Delsarte–Yudin and Cohn–Woo three-point bounds for 9 particles on the sphere S² with the inverse-cube repulsion 1/r³

N = 9 classical particles lie on the unit sphere in ℝ³, and r is the chord between two. The energy E sums 1/r³ over all 36 pairs, and E₀ is its minimum.

Bounds are rounded outwards (lower ones down, upper ones up). The percentages that pairs and triples leave or close come from the printed bounds.

With t = x·y = 1 − r²/2, a pair has f(t) = 1/(2 − 2t)^(3/2). The zonal polynomials of S² are P₁ = t, P₂ = (3t² − 1)/2, P₃ = (5t³ − 3t)/2, P₄ = (35t⁴ − 30t² + 3)/8, … By the addition theorem, each structure factor S_k = 1 + (2/9) Σ_pairs P_k(t) is a sum of squares. For h = Σ c_k P_k,
E = 40.5 c₀ − 4.5 h(1) + Σ_pairs (f − h) + 4.5 Σ_(k≥1) c_k S_k,
so E₀ ≥ 40.5 c₀ − 4.5 h(1) if h ≤ f and c₁, c₂, … ≥ 0.

Where should h touch f? The uniform moments are ⟨t^j⟩ = 0, 1/3, 0, 1/5, … If S₁ to S_m vanished, a particle's 8 partners would have Σ t^j = 9⟨t^j⟩ − 1 = −1, 2, −1, 4/5, … up to j = m. Rule m, the Gauss or Radau quadrature for these sums, puts w partners at each root t of a polynomial. As f's derivatives are nonnegative, its Hermite interpolant there is an h ≤ f. Each has c_k ≥ 0, and proves E₀ ≥ 4.5 Σ w f. The last column is the rule's own 1 + Σ w P_(m+1)(t), which no real configuration can make negative. All entries are calculated from the unrounded t and w.
m | polynomial | t (w) | f(t) | lower bound | S_(m+1)
1 | 8t + 1 | −1/8 (8) | 0.2963 | 10.66 | −2.8
2 | (t + 1)(7t − 1) | −1 (1.88), 1/7 (6.13) | 0.1250, 0.4455 | 13.33 | −2.1
3 | 5t² + 2t − 1 | −0.690 (3.39), 0.290 (4.61) | 0.1609, 0.5908 | 14.716 | 0
The rule for m = 4 is the same. Rule 3 has S₅ = 3.8, S₆ = 1.2, S₇ = −0.71, S₈ = 1.0, S₉ = 0.57. Imposing S_k ≥ 0 up to k = 16 gives 14.800.

For an explicit h of degree 3, round the nodes to −0.7, −0.7, 0.3, 0.3 (doubled where h is tangent). Calculated unrounded and shown to 4 decimals, f's divided differences are
order 0: 0.1595, 0.1595, 0.6037, 0.6037
order 1: 0.1407, 0.4442, 1.2936
order 2: 0.3034, 0.8494
order 3: 0.546
h = 0.1595 + 0.1407(t + 0.7) + 0.3034(t + 0.7)² + 0.546(t + 0.7)²(t − 0.3)
= 0.3264 + 0.6038t + 0.904t² + 0.546t³
= 0.6278 + 0.9314 P₁ + 0.6027 P₂ + 0.2184 P₃.
Here f − h = (t + 0.7)²(t − 0.3)² f⁽⁴⁾(ξ)/24 ≥ 0, h(1) = 2.38 and E₀ ≥ 14.71.

Could real particles follow rule 3? Call its shells A, B. The polynomials ℓ_a = Σ ℓ_ak P_k that are 1 on shell a and 0 on the others are 0.2959 − 1.0206 P₁, 0.7041 + 1.0206 P₁. Sums of their products would be uniform averages, so a pair in shell c, at t, would carry 9 Σ ℓ_ak ℓ_bk P_k(t)/n_k − ℓ_a(1)δ_bc − ℓ_b(1)δ_ac triangles with the other sides a and b, where n_k = 1, 3 counts harmonics. The table uses the unrounded t and ℓ.
ab on c | Gram determinant | count
AA on A | −1.085 | 0.081
AB on A | 0.24 | 2.306
BB on A | 0.24 | 2.306
AA on B | 0.24 | 1.694
AB on B | 0.24 | 1.694
BB on B | 0.797 | 1.919
The count is positive, although a negative determinant forbids the triangle, for AA on A. About one particle, each of its B partners would see others at azimuthal cosines −0.845 (×1.694), 0.225 (×1.919), so (from the unrounded values) their structure factors on S¹ would start 0, 0, 0, 1.11, 4.35, −1.04, first negative at k = 6.

For three distinct particles x, y, z let u = x·y, v = x·z, p = y·z − uv and q = (1 − u²)(1 − v²). The zonal polynomials of the azimuths about x become Q₀ = 1, Q₁ = p, Q₂ = 2p² − q, Q₃ = 4p³ − 3pq, Q₄ = 8p⁴ − 8p²q + q², Q₅ = 16p⁵ − 20p³q + 5pq², … Averaged over triples, M_k[i, j] = 7⟨u^i v^j Q_k⟩ + ⟨u^(i+j) (1 − u²)^k⟩ is positive semidefinite, by the same addition theorem, and the Gram determinant requires q ≥ p². A semidefinite program adds this up to total degree D, and interval arithmetic verifies its bound.
D | moments | nearest shells t (w) with w > 0.06, uncertified | lower bound | seconds
6 | 22 | −0.74 (2.6), −0.42 (1), 0.3 (4.4) | no gain | 0.2
8 | 40 | −0.74 (2.6), −0.43 (0.9), −0.13 (0.1), 0.31 (4.3) | 14.812 | 0.3
10 | 66 | −0.75 (2.2), −0.57 (1.1), 0.02 (0.9), 0.32 (3.6), 0.41 (0.2) | 14.9099 | 0.2
12 | 101 | …, −0.57 (0.8), −0.28 (0.3), 0.08 (0.8), 0.31 (2.5), 0.37 (1.2) | 14.93045 | 0.7
14 | 146 | …, −0.71 (1.8), −0.49 (0.6), −0.01 (0.6), 0.24 (1.4), 0.35 (2.6) | 14.933424 | 9.9
16 | 203 | …, −0.71 (1.4), −0.5 (0.7), 0.004 (0.7), 0.25 (1.3), 0.35 (2.7) | 14.934057 | 25

The best of 1000 numerical descents has, numerically, the point group D3h and 2 kinds of site (6 + 3). Its pairs lie at t = −0.749 (×6), −0.708 (×6), −1/2 (×3), 0.003 (×3), 0.247 (×6), 0.354 (×12), where f = 0.1528, 0.1583, 0.1925, 0.3554, 0.5415, 0.6812 (at the unrounded t). Its verified energy gives 14.934057 ≤ E₀ ≤ 14.934061. Pairs alone leave 0.90% of the upper bound. Triples close 0% of that at D = 6, 9.0% at D = 8, 82.0% at D = 10, 97.3% at D = 12, 99.5% at D = 14 and over 99.9% at D = 16, leaving 2.7×10⁻⁵%.

At D = 10 the gain over pairs (uncertified) falls to 32% without q ≥ p², 31% without M₁, 28% without M₂ and 89% without M₄. It stays above 95% without any one of M₀, M₃ and M₅. At D = 16, no pair's slack can exceed the gap, so interval bounds on it show that a ground state has every r in [1.09, 1.92].